Bounds on the magnetization of the Hubbard model on a chain with hexagons and five sites per cell at n = 1

Spin-½ electrons move on an infinite one-dimensional lattice with sites A, B, C, D and E in each cell. Each cell's bonds, with the far end's cell offset in brackets, are of four types:
  α: A–B
  β: B–C
  γ: C–D, C–E
  δ: D–E(1), E–D(1)
Coordination numbers are 1 for A, 2 for B, and 3 for C, D and E.

  H = −Σ_bonds t T_ij + Σ_sites (U/2) q_i²,

with T_ij = Σ_σ (c†_iσ c_jσ + h.c.) and q_i = n_i − 1. Here t = 1 and U = 8. There is n = 1 electron per site. Let m be twice the total Sᶻ per site, and e(m) the lowest energy per site at that m. How large can m be in a ground state, with and without a field term −b m?

Bounds are rounded outwards (lower ones down, upper ones up), and the lines' intercepts down; a tiny safety margin can shift even round values. Percentages come from the printed numbers, and the percentage of saturation is rounded up.

Lower bounds come from Anderson's argument. In a symmetry-averaged state equivalent terms have equal means, so one cell of H − 2bSᶻ has the same mean as any cluster operator h with the same total coefficient for each type of term. That mean is at least the lowest level of h over all particle numbers, or the sum of these if several clusters share h. The equivalent sites are D ~ E. The coefficients are optimized on the sites A0 B0 C0 D0 (I) and D0 C1 E1 D2 (II), and then on D0 A1 B1 C1 D1 E1 D2, there with T_ij and S_i·S_j allowed on further pairs (S_i the spin at i), in 2 s a point. Sites are named by position, so B1 is site B of cell 1. Upper bounds are from matrix-product states of bond dimension up to 56. The gap between the two is given relative to the energy 0.365 that the lowest trial state gains over uncorrelated sites, filled at random so as to minimize just the on-site terms. These have energy 0.

At m = 1/5, with sites numbered from 1 as listed, the coefficients on four sites, at b = 0.17, round to
  h on I = −T_12 − T_23 − 0.53 T_34 + 4 q_1² + 4 q_2² + 2.63 q_3² − 0.08 q_4² − 0.34 Sᶻ_1 − 0.34 Sᶻ_2 − 0.2 Sᶻ_3 − 0.15 Sᶻ_4.
  h on II = −1.47 T_23 − 2(T_13 + T_34)/2 + 1.37 q_2² + 0.23(q_1² + q_4²)/2 + 7.85 q_3² − 0.14 Sᶻ_2 − 0.03(Sᶻ_1 + Sᶻ_4)/2 − 0.5 Sᶻ_3.
With 0, 1, 2, … electrons the lowest levels are about 10.55, 5.17, 1.44, −1.092, −1.099, −1.092, 1.44, 5.17, 10.55 on I; 9.45, 0.81, −1.09, −1.37, −1.462, −1.37, −1.09, 0.81, 9.45 on II. The proved minima give e ≥ [−1.0990 − 1.4623 + 0.17]/5 ≥ −0.479.

At m = 13/15, the coefficients on four sites, at b = 0.93, round to
  h on I = −T_12 − T_23 − 0.17 T_34 + 4 q_1² + 4 q_2² + 0.81 q_3² − 0.03 q_4² − 1.86 Sᶻ_1 − 1.86 Sᶻ_2 − 0.57 Sᶻ_3 − 0.12 Sᶻ_4.
  h on II = −1.83 T_23 − 2(T_13 + T_34)/2 + 3.19 q_2² + 0.92(q_1² + q_4²)/2 + 7.11 q_3² − 1.29 Sᶻ_2 − 1.21(Sᶻ_1 + Sᶻ_4)/2 − 2.39 Sᶻ_3.
The levels are about 8.78, 2.74, −1.34, −2.208, −2.210, −2.208, −1.34, 2.74, 8.78 on I; 11.22, 2.05, −1.21, −1.97, −2.445, −1.97, −1.21, 2.05, 11.22 on II. The proved minima give e ≥ [−2.2101 − 2.4451 + 0.93 × 13/3]/5 ≥ −0.126. A separate certificate, not shown, has less rounded coefficients, and its own minima over all particle numbers give −0.125.

The table's other lower bounds, including all those on 7 sites, come from separate certificates that are not shown. Unless stated otherwise, what follows uses the better lower bound in each row. Full polarization is m = 1. Each certificate holds at every m, as a line of slope b below e(m).
m | lower bound, 4 sites | lower bound, 7 sites | upper bound | gap | the better bound's line
0 | −0.501 | −0.424 | −0.365 | 16% | −0.424
1/5 | −0.479 | −0.403 | −0.340 | 17% | −0.443 + 0.197m
2/5 | −0.434 | −0.353 | −0.293 | 16% | −0.47 + 0.291m
3/5 | −0.345 | −0.280 | −0.229 | 14% | −0.541 + 0.435m
4/5 | −0.187 | −0.162 | −0.128 | 9.3% | −0.809 + 0.808m
13/15 | −0.125 | −0.108 | −0.088 | 5.5% | −0.809 + 0.808m
The fully polarized state is a single product state, with e(1) = 0 exactly.

Without a field, no line may lie above a trial energy at the ground state's m. Here the state with m = 0 reaches −0.365, so m ≤ (−0.365 + 0.470)/0.291 ≤ 0.37. That is 37% of saturation at most. The lattice is bipartite with equal sublattices and half filled, so by Lieb's theorem finite periodic samples of even length have singlet ground states. By convexity and spin reversal e(0) is the minimum, so full polarization costs at least 0.000 + 0.365 = 0.365 and at most 0.000 + 0.424 = 0.424 per site. To beat the state with m = 13/15, saturation needs b ≥ (0.000 + 0.088)/(2/15) ≥ 0.660.

In a field, m minimizes e − bm. A line a + sm and a trial value Φ of e − bm then require a + (s − b)m ≤ Φ.
  At b = 0.2 the state with m = 1/5 reaches −0.380, so m ≤ (−0.380 + 0.541)/(0.435 − 0.2) ≤ 0.69.
  At b = 0.3 the state with m = 2/5 reaches −0.413, so m ≤ (−0.413 + 0.809)/(0.808 − 0.3) ≤ 0.78.
  At b = 0.5 the state with m = 3/5 reaches −0.529, so m ≥ (−0.529 + 0.443)/(0.197 − 0.5) ≥ 0.28 and m ≤ (−0.529 + 0.809)/(0.808 − 0.5) ≤ 0.91.
  At b = 0.6 the state with m = 4/5 reaches −0.608, so m ≥ (−0.608 + 0.470)/(0.291 − 0.6) ≥ 0.44 and m ≤ (−0.608 + 0.809)/(0.808 − 0.6) ≤ 0.97.

Convexity also brackets the field that holds a given m between chords (lower limits under 0.01 are left out):
  m = 1/5: b ≤ (−0.229 + 0.403)/0.4 ≤ 0.44
  m = 2/5: b ≥ (−0.353 + 0.365)/0.4 ≥ 0.03 and b ≤ (−0.128 + 0.353)/0.4 ≤ 0.57
  m = 3/5: b ≥ (−0.280 + 0.340)/0.4 ≥ 0.15 and b ≤ (0.000 + 0.280)/0.4 ≤ 0.70
  m = 4/5: b ≥ (−0.162 + 0.229)/0.2 ≥ 0.33 and b ≤ (0.000 + 0.162)/0.2 ≤ 0.81
  m = 13/15: b ≥ (−0.108 + 0.229)/(4/15) ≥ 0.45 and b ≤ (0.000 + 0.108)/(2/15) ≤ 0.81